Building the Kantorovich potential of four electrons on 10 sites of a triangular lattice

A finite lattice model has four electrons, at most one per site. Along two unit vectors at 60°, the sites are A (0,0), B (1,0), C (2,0), D (3,0), E (1,1), F (2,1), G (3,1), H (1,2), J (1,3), K (0,4):

  A B C D
     E F G
      H
       J
      K

The Coulomb pair energy 60/r is rounded to w = 60, 35, 30, 23, 20, 17, 17, 15 at squared distances r² = 1, 3, 4, 7, 9, 12, 13, 16. The mean occupations are ρ = A 0.9, B 0.7, C 0.4, D 0.2, E 0.5, F 0.3, G 0.1, H 0.3, J 0.3, K 0.3. A plan is a mixture of configurations (lists of occupied sites) with these means, and V is the least mean repulsion of any plan. No quantum state with these occupations has less.

The pair energies are
   B  C  D  E  F  G  H  J  K
A 60 30 20 35 23 17 23 17 15
B    60 30 60 35 23 30 20 17
C       60 60 60 35 35 23 17
D          35 60 60 30 23 17
E             60 30 60 30 23
F                60 60 35 23
G                   35 30 20
H                      60 35
J                         60

Given any potential u on the sites, call a configuration's repulsion minus its sum of u its net energy. If c is the lowest of the 210 net energies, averaging gives V ≥ c + Σ u_i ρ_i. Start from the potential of ρ less the one unit of charge nearest the site (its own first), rounded: u = A 95, B 129, C 119, D 78, E 129, F 111, G 72, H 100, J 68, K 54. The lowest is ACEK, with c = 180 − 95 − 119 − 129 − 54 = −217, so V ≥ −217 + 410.6 = 193.6.

If every lowest configuration has at most k electrons in a set S, but ρ(S) > k, raising u on S by δ gains δ(ρ(S) − k), until a fuller configuration ties. Each step scans many sets for an S with a large gain. It lists the configurations that are lowest, then one that ties with them soonest and its present net energy.
1. S = ABEH has ρ = 2.4 but gets 2 from ACEK. ABDH has 3 there, at 193 − 95 − 129 − 78 − 100 = −209, so δ = 8. Now u = (103, 137, 119, 78, 137, 111, 72, 108, 68, 54), c = −233, V ≥ 196.8.
2. S = BE has ρ = 1.2 but gets 1 from ABDH, ACEK. BEGK has 2 there, at 173 − 137 − 137 − 72 − 54 = −227, so δ = 6. Now u = (103, 143, 119, 78, 143, 111, 72, 108, 68, 54), c = −239, V ≥ 198.
3. S = BCEFH has ρ = 2.2 but gets 2 from ABDH, ACEK, BEGK. ABCH has 3 there, at 238 − 103 − 143 − 119 − 108 = −235, so δ = 4. Now u = (103, 147, 123, 78, 147, 115, 72, 112, 68, 54), c = −247, V ≥ 198.8.
4. S = ABEFJ has ρ = 2.7 but gets 2 from ABCH, ABDH, ACEK, BEGK. ABFH has 3 there, at 231 − 103 − 147 − 115 − 112 = −246, so δ = 1. Now u = (104, 148, 123, 78, 148, 116, 72, 112, 69, 54), c = −249, V ≥ 199.5.
5. S = ABE has ρ = 2.1 but gets 2 from ABCH, ABDH, ABFH, ABFK, ACEJ, ACEK, BEGK. ABEG has 3 there, at 225 − 104 − 148 − 148 − 72 = −247, so δ = 2. Now u = (106, 150, 123, 78, 150, 116, 72, 112, 69, 54), c = −253, V ≥ 199.7.
6. S = BCDEF has ρ = 2.1 but gets 2 from ABCH, ABDH, ABEG, ABEJ, ABFH, ABFK, ACEJ, ACEK, BEGK. BEFK has 3 there, at 218 − 150 − 150 − 116 − 54 = −252, so δ = 1. Now u = (106, 151, 124, 79, 151, 117, 72, 112, 69, 54), c = −255, V ≥ 199.8.

The lowest configurations can now be mixed into ρ, and such a plan attains the bound:
probability | configuration | repulsion | sum of u
0.3 | ACEJ | 30 + 35 + 17 + 60 + 23 + 30 = 195 | 450
0.2 | ABDH | 60 + 20 + 23 + 30 + 30 + 30 = 193 | 448
0.2 | ABFK | 60 + 23 + 15 + 35 + 17 + 23 = 173 | 428
0.1 | ABCH | 60 + 30 + 23 + 60 + 30 + 35 = 238 | 493
0.1 | ABEG | 60 + 35 + 17 + 60 + 23 + 30 = 225 | 480
0.1 | BEFK | 60 + 35 + 17 + 60 + 23 + 23 = 218 | 473
Hence V = 0.3·195 + 0.2·193 + 0.2·173 + 0.1·238 + 0.1·225 + 0.1·218 = 199.8, which is 59.04 below the mean field, Σ_{i<j} w_ij ρ_i ρ_j = 258.84. Relative to that 59.04, the gap was 11% initially, 5.1% after step 1, 1.7% after step 3 and 0.17% after step 5.

An error in the potential leaves the bound valid, at this price:
change | a lowest configuration | change in c | change in Σ u_i ρ_i | loss
u_A + 5 | ABCH | −5 | 4.5 | 0.5
u_A − 5 | BEFK | 0 | −4.5 | 4.5
u_E + 5 | ABEG | −5 | 2.5 | 2.5
u_E − 5 | ABCH | 0 | −2.5 | 2.5
u_F + 5 | ABFH | −5 | 1.5 | 3.5
u_F − 5 | ABCH | 0 | −1.5 | 1.5
u_J + 5 | ABEJ | −5 | 1.5 | 3.5
u_J − 5 | ABCH | 0 | −1.5 | 1.5